The ground-state spin of Fe₃Cr₃ as a triangle with a dangling site on each vertex

Sites 1, 2, 3 are Fe³⁺ (s = 5/2); sites 4, 5, 6 are Cr³⁺ (s = 3/2). H = Σ J Sᵢ·Sⱼ over 6 bonds (model values, cm⁻¹):
J = 10 on 1–2, 1–3, 1–4, 2–3, 2–5, 3–6
Without diagonalizing, which total spin from 0 to 12 has the least energy E(S)? M is the total Sᶻ.

Bounds are rounded outwards (lower ones down, upper ones up). Differences and the percentage come from the printed bounds.

Lieb–Mattis fails on the loop 1–2–3–1, with its 3 antiferromagnetic bonds. A best collinear state turns 2, 3, 4 down and frustrates 2–3, for an energy −300 + 2×62.5 = −175 and |M| = 1.

S(A) sums the spins on the sites A, and a ⊗ b → c gives the sizes of two spins and of their sum. In a coupled state Sᵢ acts as gᵢS(A) (projection theorem), with g = 1 at first. Joining A to B adds the energy K times the product S(A)·S(B), where K = Σ J gᵢgⱼ over the bonds between them:
  S₂ with S₅, 5/2 ⊗ 3/2 → 1: product (2 − 8.75 − 3.75)/2 = −5.25, K = 10, energy −52.5; g scales by (8.75 − 5.25)/2 = 7/4 and −3/4.
  S₃ with S₆, 5/2 ⊗ 3/2 → 1: product (2 − 8.75 − 3.75)/2 = −5.25, K = 10, energy −52.5; g scales by (8.75 − 5.25)/2 = 7/4 and −3/4.
  S(2,5) with S(3,6), 1 ⊗ 1 → 1: product (2 − 2 − 2)/2 = −1, K = 10×(7/4)×(7/4) = 30.625, energy −30.625; g scales by 1/2 and 1/2.
  S(2,3,5,6) with S₄, 1 ⊗ 3/2 → 5/2: product (8.75 − 2 − 3.75)/2 = 1.5, K = 0, energy 0; g scales by (2 + 1.5)/8.75 = 2/5 and 3/5.
  S₁ with S(2…6), 5/2 ⊗ 5/2 → 0: product (0 − 8.75 − 8.75)/2 = −8.75, K = 2×10×(7/20) + 10×(3/5) = 13, energy −113.75.
So min E ≤ −2×52.5 − 30.625 − 113.75 = −249.375, with S = 0. A matrix-product state certifies E(0) ≤ −261.81. Any sector with a lower bound above that is out.

Split H − 20M into solvable pieces, whose minima add up to a lower bound. M′ is a piece's own M:
  10 S₁·S₄ − 20M′ is least at 5/2 ⊗ 3/2 → 1: 10×(−5.25) − 20×1 = −72.5; likewise S₂·S₅ and S₃·S₆
  5 S(1,2,3)² is least at spin 1/2: 5×0.75 = 3.75
The pieces' fields total 20 on every site. Subtract the squares' s(s+1) terms, 131.25. The sum is −3×72.5 + 3.75 − 131.25 = −345, so at M = S, E(S) ≥ −345 + 20S. That reaches −261.81 at S ≈ 4.16, and excludes S ≥ 5.

A moment bound minimizes ⟨H⟩ requiring only ⟨O†O⟩ ≥ 0 for spin polynomials O of a given degree (at degree 3, scalars and vectors on connected sites), and that S² acts as S(S+1) in the moments used. Optimality adds two facts about a sector's lowest state: ⟨[H, Sᵢ·Sⱼ×Sₖ]⟩ = 0, and ⟨[O, [H, O]]⟩ ≥ 0 for O = Σ c Sᵢ·Sⱼ. Certified bounds on E(S) (costs are for S = 0), with a dash where one wasn't run:
S | multiplets | degree 1 (4 moments, <0.1 s) ≥ | degree 2 (30, <0.1 s) ≥ | + optimality (30, 0.1 s) ≥ | + degree 3 (71, 0.2 s) ≥ | trial ≤
0 | 52 | −303.10 | −263.62 | −263.47 | −261.87 | −261.81
1 | 147 | −298.27 | −258.33 | −258.09 | −256.62 | −253.94
2 | 215 | −288.39 | −247.39 | – | – | –
3 | 247 | −273.05 | −230.14 | – | – | –
4 | 243 | −251.70 | – | – | – | –
The spins not listed are already excluded.

Degree 1 removes S = 4; degree 2 removes S = 1, 2 and 3. E(0) is enclosed to 0.06 cm⁻¹ (0.023% of 261.81). So the ground state has S = 0, and not the collinear 1. The lowest level of another spin lies between −256.62 + 261.81 = 5.19 and −253.94 + 261.87 = 7.93 cm⁻¹ higher.

Uncertified, symmetrized ⟨Sᵢ·Sⱼ⟩ at S = 0 in the last relaxation (trial state in brackets), for one bond of each symmetry class: −3.71 (−3.71) on 1–2, −5.02 (−5.02) on 1–4.